Raising a lower bound with cutting planes, one fixed square at a time: 9 electrons in 6 orbitals of the aminoxyl radical with its N–O bond stretched to 1.45 Å

The aminoxyl radical (H₂NO, SMILES N[O]), with its N–O bond stretched from 1.28 to 1.45 Å. Its heavy atoms lie in the xy plane. We keep 9 electrons in 6 localized ROHF/6-31G* orbitals of the doublet, and freeze the other 8. Filled in the mean field: 1 = s(O), 2 = pz(O), 3 = σ(N–O), 4 = π(N–O). Half filled: 5 = π*(N–O). Empty: 6 = σ*(N–O).

Let a_p and b_p remove an up and a down electron from orbital p, and E_pq = a_p†a_q + b_p†b_q. Then H = Σ h_pq E_pq + ½ Σ (pq|rs) (E_pq E_rs − δ_qr E_ps) is defined by these rounded integrals, with h_pq = h_qp and (pq|rs) = (qp|rs) = (rs|pq). Any others are set to zero. That can drop small repulsion integrals, apart from their mean field, which we add to h. With that and the rounding, this H is only a model of the active space. Energies are in millihartree.
h11 = −5665, h22 = −5213, h33 = −5388, h44 = −3866, h55 = −5050, h66 = −4582, h13 = −400, h14 = 54, h15 = 15, h16 = 164, h34 = 107, h35 = 77, h36 = 638, h45 = 570, h46 = −174, h56 = −45
(11|11) = 846, (11|22) = 753, (11|33) = 544, (11|44) = 344, (11|55) = 722, (11|66) = 562, (22|22) = 788, (22|33) = 588, (22|44) = 367, (22|55) = 681, (22|66) = 580, (33|33) = 753, (33|44) = 523, (33|55) = 580, (33|66) = 700, (44|44) = 598, (44|55) = 409, (44|66) = 533, (55|55) = 728, (55|66) = 582, (66|66) = 706
(12|12) = 141, (13|13) = 40, (14|14) = 14, (15|15) = 132, (16|16) = 62, (23|23) = 36, (24|24) = 5, (25|25) = 36, (26|26) = 28, (34|34) = 42, (35|35) = 27, (36|36) = 203, (45|45) = 84, (46|46) = 32, (56|56) = 30
(11|13) = −19, (11|14) = 3, (11|16) = 56, (11|34) = −26, (11|35) = −15, (11|36) = −188, (11|45) = −141, (11|46) = 34, (11|56) = 9, (22|13) = 33, (22|14) = −5, (22|16) = −13, (22|34) = −27, (22|35) = −14, (22|36) = −177, (22|45) = −123, (22|46) = 34, (22|56) = 8, (33|13) = 58, (33|14) = −9, (33|15) = −7, (33|16) = −75, (33|34) = −11, (33|35) = −9, (33|36) = −25, (33|45) = −31, (33|46) = 25, (33|56) = 8, (44|13) = 16, (44|14) = −6, (44|16) = −49, (44|34) = 21, (44|35) = 10, (44|36) = 100, (44|45) = 80, (44|46) = −4, (44|56) = −4, (55|13) = 28, (55|14) = −4, (55|15) = −2, (55|16) = −14, (55|34) = −20, (55|35) = −14, (55|36) = −150, (55|45) = −121, (55|46) = 29, (55|56) = 9, (66|13) = 35, (66|14) = −6, (66|15) = −2, (66|16) = −56, (66|34) = −13, (66|35) = −6, (66|36) = −13, (66|45) = −18, (66|46) = 14, (66|56) = 3
(12|23) = 36, (12|24) = −5, (12|26) = −25, (13|14) = −5, (13|15) = −4, (13|16) = −45, (13|34) = −4, (13|35) = −3, (13|36) = −24, (13|45) = −10, (13|46) = 4, (14|15) = −40, (14|16) = 7, (14|34) = 5, (14|35) = −10, (14|36) = 2, (14|45) = 2, (14|46) = −6, (14|56) = 8, (15|16) = 2, (15|34) = −23, (15|35) = 26, (15|45) = −5, (15|46) = 4, (15|56) = −25, (16|34) = 2, (16|36) = −10, (16|45) = −9, (23|24) = −4, (23|25) = −2, (23|26) = −28, (24|25) = −12, (24|26) = 4, (34|35) = −9, (34|36) = 25, (34|45) = 20, (34|46) = 18, (34|56) = 21, (35|36) = 11, (35|45) = 5, (35|46) = 10, (35|56) = −24, (36|45) = 99, (36|46) = −23, (36|56) = −6, (45|46) = −16, (46|56) = 2

E₀ is the lowest energy of this finite-basis H for 9 electrons with total spin 1/2. ⟨H⟩ is linear in the moments γ_pq = ⟨E_pq⟩ and Γ(pq|rs) = ⟨E_pq E_rs⟩ − δ_qr γ_ps, the spin-free one- and two-electron reduced density matrices (RDMs). As H is real, we can take the state to be real, with γ_pq = γ_qp and Γ(pq|rs) = Γ(rs|pq) = Γ(qp|sr). Minimizing ⟨H⟩ over all values of the moments that meet a chosen set of necessary conditions is a semidefinite program, and gives a lower bound (the variational 2-RDM method, or bootstrap).

Our operators are the excitations E_pq, the triplet excitations M_pq = √6 b_p†a_q, the singlet pairs S_pq = b_q a_p + b_p a_q, the triplet pairs T_pq = √6 a_q a_p, the hole pairs S† and T†, and c_p = √2 a_p and c†. The square roots only clear fractions. Averaging a state over all directions of its spin leaves γ and Γ unchanged, so we always do so, for trial states too. Then γ and Γ determine the averages of our operators' products. Normal ordering gives
⟨E_pq†E_rs⟩ = δ_pr γ_qs + Γ(qp|rs)
⟨M_pq†M_rs⟩ = 3δ_pr γ_qs − Γ(qp|rs) − 2Γ(qs|rp)

The N-representability conditions that we impose are:
- Sum rules, two for the number of electrons and one for the total spin: Σ γ_pp = 9, Σ_r Γ(pq|rr) = 8γ_pq and Σ Γ(pq|qp) = −24.
- Box bounds: 0 ≤ γ_pp ≤ 2, 0 ≤ Γ(pp|qq) ≤ 4, and any other γ is within ±1 and Γ within ±2.
- ⟨A†A⟩ ≥ 0 for each single operator A above.
- The square O†O has ⟨O†O⟩ ≥ 0 for every real combination O of the operators in a chosen basis, so that their moment matrix ⟨A†B⟩ is positive semidefinite. It has a block for each type of operator, and the constant 1 counts as type E. Complete blocks give the P (S, T), Q (S†, T†) and G (E, M) conditions.

This H is small enough to diagonalize, so we do that first. To make a trial state, we take the main kets of the exact lowest state, and optimize and round their amplitudes. This trial state, which we don't normalize, gives an upper bound. In its kets, pq creates the singlet pair a_p†b_q† + a_q†b_p†, pp creates a_p†b_p†, and a lone p creates a_p†.
ψ = 200|11 22 33 44 5⟩ + 27|11 22 33 55 4⟩ − 23|11 22 44 66 5⟩ + 17|11 22 36 55 4⟩ − 7|16 22 33 55 4⟩ − 6|11 22 44 56 3⟩ − 6|22 33 44 66 5⟩ − 5|11 22 33 66 5⟩ − 5|13 22 44 66 5⟩ − 4|11 22 33 55 6⟩ − 4|11 33 44 66 5⟩ − 3|11 22 34 55 6⟩ − 3|11 22 34 66 5⟩ + 3|15 22 33 44 6⟩ − 2|22 33 55 66 4⟩
Its energy is U ≈ −25952.261, and its correlation energy, counted from its first ket, is 48. The orbitals hold 1.99, 2.00, 1.96, 1.96, 1.04 and 0.05 electrons. By the gap we mean U minus the lower bound, and by a gain or loss a rise or fall of the lower bound. We also solve with complete blocks beforehand, and use that bound and E₀ to judge our progress and decide when to stop.

We start with these operators in the basis:
Complete blocks: S, S†, T, T†
The bound is then −26031.2.

Instead of enlarging the basis, we now add cutting planes: single conditions ⟨O†O⟩ ≥ 0, in which O has up to 4 terms with fixed coefficients. The most violated cut on a few operators is the lowest eigenvector of their moment matrix at the minimizer. We also try 1 − θ times that matrix plus θ times the trial state's, which favours an O that nearly annihilates ψ. The eigenvectors are scaled and rounded to integers.

If the square averages to −v at the minimizer and to s in ψ, then moving the minimizer a fraction v/(v + s) of the way to ψ satisfies the cut. So its gain has the ceiling gap × v/(v + s). At each step we search all the operators, in the basis or not, for small sets that give a violated cut, and shortlist up to ten by cheap estimates that use ψ. We make their cuts for θ = 0, 0.5, 0.8 and 0.95, and discard any that the minimizer satisfies. We try the rest by solving again, and keep the best. Those that we show or work through are picked afterwards: the winner, and a random sample that favours cuts from the same set. Choices are made before rounding, and ties or very near ties are broken arbitrarily. Gains, losses and computed bounds follow from the rounded gaps, so a very small gain or loss shows as zero. Moments, matrix entries, weights and other diagnostics are each rounded from unrounded values, so they can disagree in the last digits, or show as zero when small. Numbers are computed in floating point unless they are called proved. Proved bounds are rounded outwards, and the windows between them come from the printed numbers, as do percentages. By the minimizer we mean the optimal moments, taken near their analytic centre if they aren't unique.

The dual solution is a certificate: it writes ⟨H⟩ as the bound plus nonnegative terms, such as weighted squares. A term's slack is its value in ψ, so the slacks add up to the gap and show where the bound, or ψ, falls short. In a tight certificate, an operator's square can therefore have a large weight only if the operator nearly annihilates ψ. A certificate's split into squares isn't unique, so squares that we quote in different places can come from different splits.

Step 1. The gap is 78.9. We try 20 cuts, and show 6.
Slack in each block or other part of the certificate, leaving out any that rounds to zero: single operators 1, S 4, S† 36, T† 38.
The minimizer has Γ(66|66) = 0.16 (0.03 in ψ). For A = M66, B = M11 and C = M36,
⟨A†A⟩ = 3γ66 − 3Γ(66|66) = 0
⟨A†B⟩ = −Γ(11|66) − 2Γ(16|61) = −0.0302, ⟨B†B⟩ = 3γ11 − 3Γ(11|11) = 0.046
⟨A†C⟩ = −3Γ(36|66) = 0.0916, ⟨B†C⟩ = −Γ(11|36) − 2Γ(13|61) = −0.028, ⟨C†C⟩ = 3γ66 − 2Γ(33|66) − Γ(36|63) = 0.376
In ψ, these entries are 0.064; −0.007, 0.012; 0.011, 0.00, 0.08.
θ | O | ⟨O†O⟩ | in ψ | ceiling | gain
0 | 4A + B − C | −0.50 | 1.0 | 26.3 | 0.6
0.5 | 4A + 3B − C | −0.50 | 1.0 | 26.3 | 0.5
0.95 | 5 E36 + E54 | −0.48 | 0.71 | 32 | 1.5
0.5 | 5 E36 + 2 E54 + E63 | −5.3 | 1.7 | 60 | 34.5
0.95 | 3 M16 + M66 | −0.68 | 0.12 | 67 | 1.1
0.8 | 17 M66 − M63 | −7.8 | 19 | 23.0 | 0.6
We keep the square of 5 E36 + 2 E54 + E63. To see why E36 and E63 go together, note that E36|11 22 44 66 5⟩ = E63|11 22 33 44 5⟩. These kets have amplitudes −23 and 200 in ψ, so they cancel in E36 + 0.12 E63. Its square averages to 0.036 in ψ, against 0.060 for E36 alone.

Step 2. The gap is 44.4. We try 19 cuts, and show 4.
Terms with most slack, taking at most one from each block: the square of E36 + 0.4 E54 + 0.2 E63 with weight 210 has 14; the square of T35† − 0.88 T46† + 0.74 T34† − 0.23 T15† + … with weight 63 has 9.
The minimizer has Γ(36|55) = 0.25 (0.07 in ψ; coefficient −300 in ⟨H⟩, counting every term with this moment). For A = E36, B = E55, C = E44 and D = E63,
⟨A†A⟩ = γ66 + Γ(36|63) = 0.114
⟨A†B⟩ = Γ(36|55) = 0.252, ⟨B†B⟩ = γ55 + Γ(55|55) = 1.425
⟨A†C⟩ = Γ(36|44) = 0.137, ⟨B†C⟩ = Γ(44|55) = 2.01, ⟨C†C⟩ = γ44 + Γ(44|44) = 3.59
⟨A†D⟩ = Γ(36|36) = −0.315, ⟨B†D⟩ = Γ(36|55) = 0.25, ⟨C†D⟩ = Γ(36|44) = 0.14, ⟨D†D⟩ = γ33 + Γ(36|63) = 1.90
In ψ, these entries are 0.060; 0.072, 1.11; 0.073, 1.998, 3.886; −0.2174, 0.072, 0.073, 1.96.
θ | O | ⟨O†O⟩ | in ψ | ceiling | gain
0 | 10A − 6B + 3C + 2D | −8.7 | 3.0 | 33 | 2.5
0.5 | 7A − 4B + 2C + D | −3.6 | 0.92 | 35 | 2.5
0.5 | 5 E36 − 4 E55 + 3 E66 + 2 E44 | −1.9 | 1.3 | 26.4 | 1.0
0 | 2 M66 + M15 + M16 | −0.52 | 0.26 | 30 | 0.7
We keep the square of 10 E36 − 6 E55 + 3 E44 + 2 E63. Note that E55|11 22 33 44 5⟩ = 0.5 E44|11 22 33 44 5⟩. So this ket of ψ is annihilated by E55 − 0.5 E44. Its square averages to 0.084 in ψ, against 1.1 for E55 alone.

Step 3. The gap is 41.9. We try 18 cuts, and show 7.
Slack by part: single operators 1.6, cuts 16.6, S 4.5, S† 9.1, T 0.2, T† 9.9.
The minimizer has Γ(36|54) = −0.03 (0.02 in ψ; coefficient 198 in ⟨H⟩) and Γ(36|45) = −0.23 (−0.17 in ψ; coefficient 198 in ⟨H⟩). For A = E36, B = E45, C = E54 and D = E63,
⟨A†A⟩ = γ66 + Γ(36|63) = 0.08418
⟨A†B⟩ = Γ(36|54) = −0.03037, ⟨B†B⟩ = γ55 + Γ(45|54) = 0.0803
⟨A†C⟩ = Γ(36|45) = −0.2343, ⟨B†C⟩ = Γ(45|45) = −0.0013, ⟨C†C⟩ = γ44 + Γ(45|54) = 0.909
⟨A†D⟩ = Γ(36|36) = −0.28625, ⟨B†D⟩ = Γ(36|45) = −0.2343, ⟨C†D⟩ = Γ(36|54) = −0.0304, ⟨D†D⟩ = γ33 + Γ(36|63) = 1.93
In ψ, these entries are 0.060; 0.018, 0.038; −0.175, 0, 0.96; −0.217, −0.175, 0.02, 1.96.
θ | O | ⟨O†O⟩ | in ψ | ceiling | gain
0 | 5A + 3B + C + D | −1.9 | 0.37 | 35 | 4.6
0.8 | 11A + 5B + 2C + 2D | −7.7 | 1.3 | 36 | 3.9
0.95 | 15A + 3B + 3C + 2D | −8.6 | 1.3 | 36 | 2.2
0 | 7 E36 + 2 E54 + E63 | −1.0 | 0.87 | 22.4 | 1.2
0.95 | 10 E56 − E53 | −2.0 | 1.7 | 22.6 | 0.8
0.95 | 4 M16 + M66 | −0.035 | 0.18 | 6.8 | 0.0
0.8 | 16 M66 − M63 | −11 | 17 | 16.5 | 1.0
We keep the square of 5 E36 + 3 E45 + E54 + E63. Note that E36|11 22 36 55 4⟩ = −2 E54|11 22 33 44 5⟩ and E36|11 22 34 55 6⟩ = E54|11 22 33 44 5⟩. In ψ, |11 22 36 55 4⟩, |11 22 34 55 6⟩ and |11 22 33 44 5⟩ have amplitudes 17, −3 and 200, so they cancel in E36 + 0.18 E54. Its square averages to 0.028 in ψ, against 0.060 for E36 alone.

Step 4. The gap is 37.3. We try 12 cuts, and show 5.
The minimizer has Γ(66|66) = 0.14 (0.03 in ψ) and Γ(36|66) = −0.07 (0.00 in ψ; coefficient −26 in ⟨H⟩). For A = M66, B = M33 and C = M36,
⟨A†A⟩ = 3γ66 − 3Γ(66|66) = 0
⟨A†B⟩ = −Γ(33|66) − 2Γ(36|63) = −0.153, ⟨B†B⟩ = 3γ33 − 3Γ(33|33) = 0.194
⟨A†C⟩ = −3Γ(36|66) = 0.22, ⟨B†C⟩ = 3γ36 − 3Γ(33|36) = −0.06, ⟨C†C⟩ = 3γ66 − 2Γ(33|66) − Γ(36|63) = 0.18
In ψ, these entries are 0.064; −0.048, 0.059; 0.01, −0.01, 0.08.
θ | O | ⟨O†O⟩ | in ψ | ceiling | gain
0 | 2A + B − C | −1.0 | 0.18 | 32 | 2.7
0.95 | B + A | −0.11 | 0.027 | 30 | 0.9
0 | 2 M66 + M16 − M36 | −1.0 | 0.32 | 28.3 | 2.7
0.8 | 2 M66 − M36 | −0.70 | 0.30 | 26.1 | 2.0
0.8 | 15 M66 − M63 | −15 | 16 | 18.0 | 0.9
We keep the square of 2 M66 + M33 − M36. Since M36 puts an electron into the nearly full σ(N–O), it nearly annihilates ψ, and its square averages to only 0.083 there.

Step 5. The gap is 34.6. We try 21 cuts, and show 6.
The minimizer has Γ(22|36) = 0.27 (0.10 in ψ; coefficient −354 in ⟨H⟩). For A = E36, B = E22, C = E44 and D = E63,
⟨A†A⟩ = γ66 + Γ(36|63) = 0.1192
⟨A†B⟩ = Γ(22|36) = 0.274, ⟨B†B⟩ = γ22 + Γ(22|22) = 3.816
⟨A†C⟩ = Γ(36|44) = 0.1067, ⟨B†C⟩ = Γ(22|44) = 3.5634, ⟨C†C⟩ = γ44 + Γ(44|44) = 3.539
⟨A†D⟩ = Γ(36|36) = −0.269, ⟨B†D⟩ = Γ(22|36) = 0.274, ⟨C†D⟩ = Γ(36|44) = 0.107, ⟨D†D⟩ = γ33 + Γ(36|63) = 1.90
In ψ, these entries are 0.060; 0.0967, 3.9985; 0.073, 3.9215, 3.886; −0.217, 0.097, 0.073, 1.96.
θ | O | ⟨O†O⟩ | in ψ | ceiling | gain
0 | 14A − 9B + 8C + 3D | −14 | 9.3 | 20.8 | 1.3
0.5 | 6A − 4B + 4C + D | −2.8 | 0.85 | 26.5 | 1.5
0.8 | 7A − 5B + 5C + D | −3.7 | 1.0 | 27.2 | 1.5
0.95 | 7A − 6B + 6C + D | −3.9 | 1.1 | 27.0 | 1.5
0.95 | 5 E16 + 2 E36 + E46 − E56 | −0.028 | 0.057 | 11.4 | 0.0
0.95 | 8 E16 + 2 E55 − E44 − E66 | −0.87 | 0.38 | 24.1 | 0.5
We keep the square of 7 E36 − 5 E22 + 5 E44 + E63. Note that E44|11 22 33 44 5⟩ = E22|11 22 33 44 5⟩. So this ket of ψ is annihilated by E44 − E22. Its square averages to 0.042 in ψ, against 3.9 for E44 alone.

Step 6. The gap is 33.1. We try 15 cuts, and show 7.
Terms with most slack: the square of E36 + 0.4 E54 + 0.2 E63 with weight 119 has 8; the square of S35† − 0.93 S11† + 0.91 S13† + 0.9 S16† + … with weight 22 has 5.
The minimizer has Γ(11|66) = 0.23 (0.10 in ψ) and Γ(16|66) = 0.04 (0.00 in ψ; coefficient −112 in ⟨H⟩). For A = M16, B = M66 and C = M33,
⟨A†A⟩ = 3γ66 − 2Γ(11|66) − Γ(16|61) = 0.047
⟨A†B⟩ = −3Γ(16|66) = −0.119, ⟨B†B⟩ = 3γ66 − 3Γ(66|66) = 0.164
⟨A†C⟩ = −2Γ(13|36) − Γ(16|33) = 0.017, ⟨B†C⟩ = −Γ(33|66) − 2Γ(36|63) = −0.140, ⟨C†C⟩ = 3γ33 − 3Γ(33|33) = 0.19
In ψ, these entries are 0.010; −0.0054, 0.064; 0.002, −0.048, 0.059.
θ | O | ⟨O†O⟩ | in ψ | ceiling | gain
0 | 2A + 2B + C | −0.41 | 0.13 | 25.1 | 0.4
0.8 | 4A + 3B + 2C | −1.3 | 0.30 | 26.9 | 0.4
0.95 | 2A + C + B | −0.15 | 0.053 | 24.5 | 0.2
0.8 | 10 E16 + 4 E55 − 3 E66 − 2 E44 | −4.6 | 1.1 | 26.7 | 1.9
0.8 | 5 E36 − 4 E55 + 3 E66 + 2 E44 | −1.8 | 1.3 | 19.2 | 1.2
0.5 | 4 M16 + 4 M66 + 2 M33 + M35 | −2.4 | 0.60 | 26.5 | 0.7
0.5 | 3 M16 + 3 M66 + 2 M33 − M46 | −1.3 | 0.28 | 27.2 | 0.7
We keep the square of 10 E16 + 4 E55 − 3 E66 − 2 E44. Since E16 puts an electron into the nearly full s(O), it nearly annihilates ψ, and its square averages to only 0.0079 there.

Step 7. The gap is 31.2. We try 16 cuts, and show 5.
Slack by part: single operators 0.7, cuts 14.1, S 3.1, S† 8.3, T† 5.0.
The minimizer has Γ(36|45) = −0.31 (−0.17 in ψ; coefficient 198 in ⟨H⟩). For A = E36, B = E54 and C = E63,
⟨A†A⟩ = γ66 + Γ(36|63) = 0.1295
⟨A†B⟩ = Γ(36|45) = −0.3108, ⟨B†B⟩ = γ44 + Γ(45|54) = 0.836
⟨A†C⟩ = Γ(36|36) = −0.2267, ⟨B†C⟩ = Γ(36|54) = 0.00, ⟨C†C⟩ = γ33 + Γ(36|63) = 1.90
In ψ, these entries are 0.0598; −0.175, 0.963; −0.217, 0.018, 1.96.
θ | O | ⟨O†O⟩ | in ψ | ceiling | gain
0 | 8A + 3B + C | −0.83 | 2.7 | 7.3 | 1.1
0.5 | 18A + 5B + 2C | −1.8 | 4.5 | 8.9 | 0.1
0 | 7 E36 − 5 E46 + 3 E54 + E63 | −3.5 | 3.1 | 16.5 | 1.4
0.5 | 3 M66 + 2 M33 − 2 M36 − 2 M56 | −0.81 | 0.66 | 17.2 | 0.3
0.8 | 2 M36 − 2 M66 − M34 | −0.21 | 0.62 | 7.9 | 0.1
We keep the square of 7 E36 − 5 E46 + 3 E54 + E63.

Step 8. The gap is 29.82. We try 17 cuts, and show 8.
The minimizer has Γ(56|65) = −0.15 (−0.03 in ψ; coefficient 30 in ⟨H⟩). For A = E56 and B = E53,
⟨A†A⟩ = γ66 + Γ(56|65) = 0
⟨A†B⟩ = γ36 + Γ(35|56) = 0.1033, ⟨B†B⟩ = γ33 + Γ(35|53) = 0.84
In ψ, these entries are 0.0195; 0.059, 0.95.
θ | O | ⟨O†O⟩ | in ψ | ceiling | gain
0 | 7A − B | −0.61 | 1.1 | 10.6 | 0.23
0.5 | 9A − B | −1.0 | 1.5 | 11.9 | 0.34
0.8 | 10A − B | −1.2 | 1.7 | 12.3 | 0.36
0.95 | 11A − B | −1.4 | 2.0 | 12.3 | 0.36
0.5 | 2 E16 − 2 E56 + E36 | −0.20 | 0.092 | 20.4 | 0.16
0.5 | 10 E56 − 3 E36 + E55 − E66 | −2.0 | 3.0 | 11.9 | 0.27
0 | 3 M15 + 3 M66 + 2 M35 − 2 M36 | −0.69 | 0.92 | 12.8 | 0.10
0.5 | 9 M36 − 7 M66 − 6 M33 − M63 | −3.0 | 2.0 | 17.9 | 0.16
We keep the square of 11 E56 − E53.

Step 9. The gap is 29.46. We try 14 cuts, and show 6.
The minimizer has Γ(33|66) = 0.15 (0.04 in ψ) and Γ(36|66) = −0.05 (0.00 in ψ; coefficient −26 in ⟨H⟩). For A = M66, B = M36 and C = M33,
⟨A†A⟩ = 3γ66 − 3Γ(66|66) = 0.1744
⟨A†B⟩ = −3Γ(36|66) = 0.155, ⟨B†B⟩ = 3γ66 − 2Γ(33|66) − Γ(36|63) = 0.151
⟨A†C⟩ = −Γ(33|66) − 2Γ(36|63) = −0.112, ⟨B†C⟩ = 3γ36 − 3Γ(33|36) = −0.038, ⟨C†C⟩ = 3γ33 − 3Γ(33|33) = 0.143
In ψ, these entries are 0.064; 0.011, 0.083; −0.0482, −0.010, 0.059.
θ | O | ⟨O†O⟩ | in ψ | ceiling | gain
0 | 4A − 3B + 2C | −0.33 | 1.1 | 6.8 | 0.23
0.5 | 3A + 2C − 2B | −0.15 | 0.51 | 6.7 | 0.19
0 | 4 E56 − 3 E16 − 2 E36 | −0.65 | 0.39 | 18.4 | 0.16
0 | 7 E56 − 4 E36 + E55 − E63 | −1.9 | 2.5 | 12.7 | 0.22
0 | 7 E56 − 4 E36 − 2 E66 + E55 | −1.5 | 2.4 | 11.3 | 0.17
0.5 | 5 M15 + 3 M35 + 2 M66 − M36 | −0.84 | 0.57 | 17.6 | 0.12
We keep the square of 4 M66 − 3 M36 + 2 M33.

Step 10. The gap is 29.23. We try 18 cuts, and show 7.
The minimizer has Γ(26|62) = −0.13 (−0.05 in ψ; coefficient 28 in ⟨H⟩). For A = E26, B = E21 and C = E62,
⟨A†A⟩ = γ66 + Γ(26|62) = 0
⟨A†B⟩ = γ16 + Γ(12|26) = 0.0077, ⟨B†B⟩ = γ11 + Γ(12|21) = 0.058
⟨A†C⟩ = Γ(26|26) = −0.0832, ⟨B†C⟩ = Γ(12|62) = −0.005, ⟨C†C⟩ = γ22 + Γ(26|62) = 1.81
In ψ, these entries are 0.000756; 0, 0.0008; −0.03782, −0.0003, 1.947.
θ | O | ⟨O†O⟩ | in ψ | ceiling | gain
0 | 18A − 2B + C | −1.5 | 0.83 | 18.8 | 0.15
0.5 | 25A − 3B + C | −3.0 | 0.54 | 24.8 | 0.18
0.8 | 34A − 4B + C | −5.0 | 0.26 | 27.8 | 0.18
0.95 | 40A − 4B + C | −6.3 | 0.15 | 28.6 | 0.17
0.5 | 25 E26 + E62 | −2.4 | 0.53 | 23.9 | 0.14
0 | 6 E36 − 5 E56 + 2 E54 + E63 | −3.2 | 1.7 | 19.1 | 0.48
0.8 | 7 M15 + 3 M35 + M66 | −0.33 | 0.27 | 16.1 | 0.03
We keep the square of 6 E36 − 5 E56 + 2 E54 + E63.

Step 11. The gap is 28.75. We try 16 cuts, and show 6.
The minimizer has Γ(36|45) = −0.29 (−0.17 in ψ; coefficient 198 in ⟨H⟩). For A = E36, B = E45, C = E54 and D = E63,
⟨A†A⟩ = γ66 + Γ(36|63) = 0.1180
⟨A†B⟩ = Γ(36|54) = 0.0023, ⟨B†B⟩ = γ55 + Γ(45|54) = 0.155
⟨A†C⟩ = Γ(36|45) = −0.286, ⟨B†C⟩ = Γ(45|45) = −0.0057, ⟨C†C⟩ = γ44 + Γ(45|54) = 0.857
⟨A†D⟩ = Γ(36|36) = −0.256, ⟨B†D⟩ = Γ(36|45) = −0.286, ⟨C†D⟩ = Γ(36|54) = 0.002, ⟨D†D⟩ = γ33 + Γ(36|63) = 1.895
In ψ, these entries are 0.0598; 0.018, 0.04; −0.175, 0, 0.96; −0.217, −0.17, 0.02, 1.96.
θ | O | ⟨O†O⟩ | in ψ | ceiling | gain
0 | 6A + 2B + 2C + D | −0.87 | 1.1 | 12.7 | 2.65
0.5 | 12A + 3B + 3C + 2D | −2.5 | 1.9 | 16.3 | 2.48
0.8 | 14A + 3B + 3C + 2D | −1.9 | 1.4 | 16.6 | 0.27
0.8 | 9 E36 + 2 E54 + E63 | −0.016 | 0.52 | 0.86 | 0.00
0.8 | 4 E46 − 2 E43 + E41 | −0.41 | 0.12 | 22.2 | 0.14
0 | 3 E46 + 3 E56 − E53 | −0.75 | 0.51 | 17.1 | 0.15
We keep the square of 6 E36 + 2 E45 + 2 E54 + E63.

Steps 12 to 18, showing only what we keep:
step | gap | θ | O | ⟨O†O⟩ | in ψ | ceiling | gain
12 | 26.10 | 0 | 6 E16 − 5 E36 − 2 E54 − E63 | −1.1 | 1.0 | 13.7 | 0.27
13 | 25.83 | 0 | 3 E46 − 2 E43 + E41 | −0.31 | 0.11 | 19.1 | 0.29
14 | 25.54 | 0.5 | 15 E36 + 3 E54 + 2 E63 − E55 | −2.3 | 1.6 | 15.1 | 0.23
15 | 25.31 | 0 | 4 M66 + 3 M33 − 2 M36 − M31 | −0.33 | 0.56 | 9.4 | 0.22
16 | 25.09 | 0.5 | 15 E22 − 15 E36 − 14 E44 − 9 E66 | −8.8 | 14 | 9.7 | 0.35
17 | 24.74 | 0.5 | 23 E26 + E62 | −2.5 | 0.61 | 19.9 | 0.22
18 | 24.52 | 0.5 | 28 E16 + 11 E22 − 10 E44 − 7 E66 | −6.0 | 7.9 | 10.6 | 0.19

With 18 cuts, the bound is −25976.59 and the gap is 24.33. We stop here to keep the program small. These are the cuts' weights in the final certificate, and what each is now worth:
step | gain when added | weight now | loss if removed now
1 | 34.5 | 0 | 0.00
2 | 2.5 | 0.48 | 3.51
3 | 4.6 | 3.3 | 1.58
4 | 2.7 | 0 | 0.00
5 | 1.5 | 1.2 | 3.61
6 | 1.9 | 0.47 | 0.50
7 | 1.4 | 0.43 | 0.35
8 | 0.36 | 0.44 | 1.01
9 | 0.23 | 0 | 0.00
10 | 0.48 | 0.20 | 0.44
11 | 2.65 | 2.7 | 1.99
12 | 0.27 | 0.48 | 0.28
13 | 0.29 | 1.2 | 0.51
14 | 0.23 | 0.23 | 0.47
15 | 0.22 | 1.5 | 0.69
16 | 0.35 | 0.050 | 0.18
17 | 0.22 | 0.11 | 0.22
18 | 0.19 | 0.061 | 0.19
Putting the cuts' terms into the basis instead (20 more operators), so that the solver can choose the coefficients, leaves a gap of 10.52.

Completing every block, which gives all of P, Q and G, would leave a gap of 4.05. Adding the T1 and T2 conditions as well, ⟨O†O + OO†⟩ ≥ 0 for every cubic O, would leave 1.074.

The sum-of-squares certificate for the conditions that we chose, rounded to rational numbers and verified in exact arithmetic, proves E₀ ≥ −25976.59.

With the trial state, we have proved −25976.59 ≤ E₀ ≤ −25952.26, a window of 24.33, or 51% of ψ's correlation energy. Our earlier diagonalization gave E₀ ≈ −25952.86, so the lower bound is off by 23.73 and the upper by 0.60.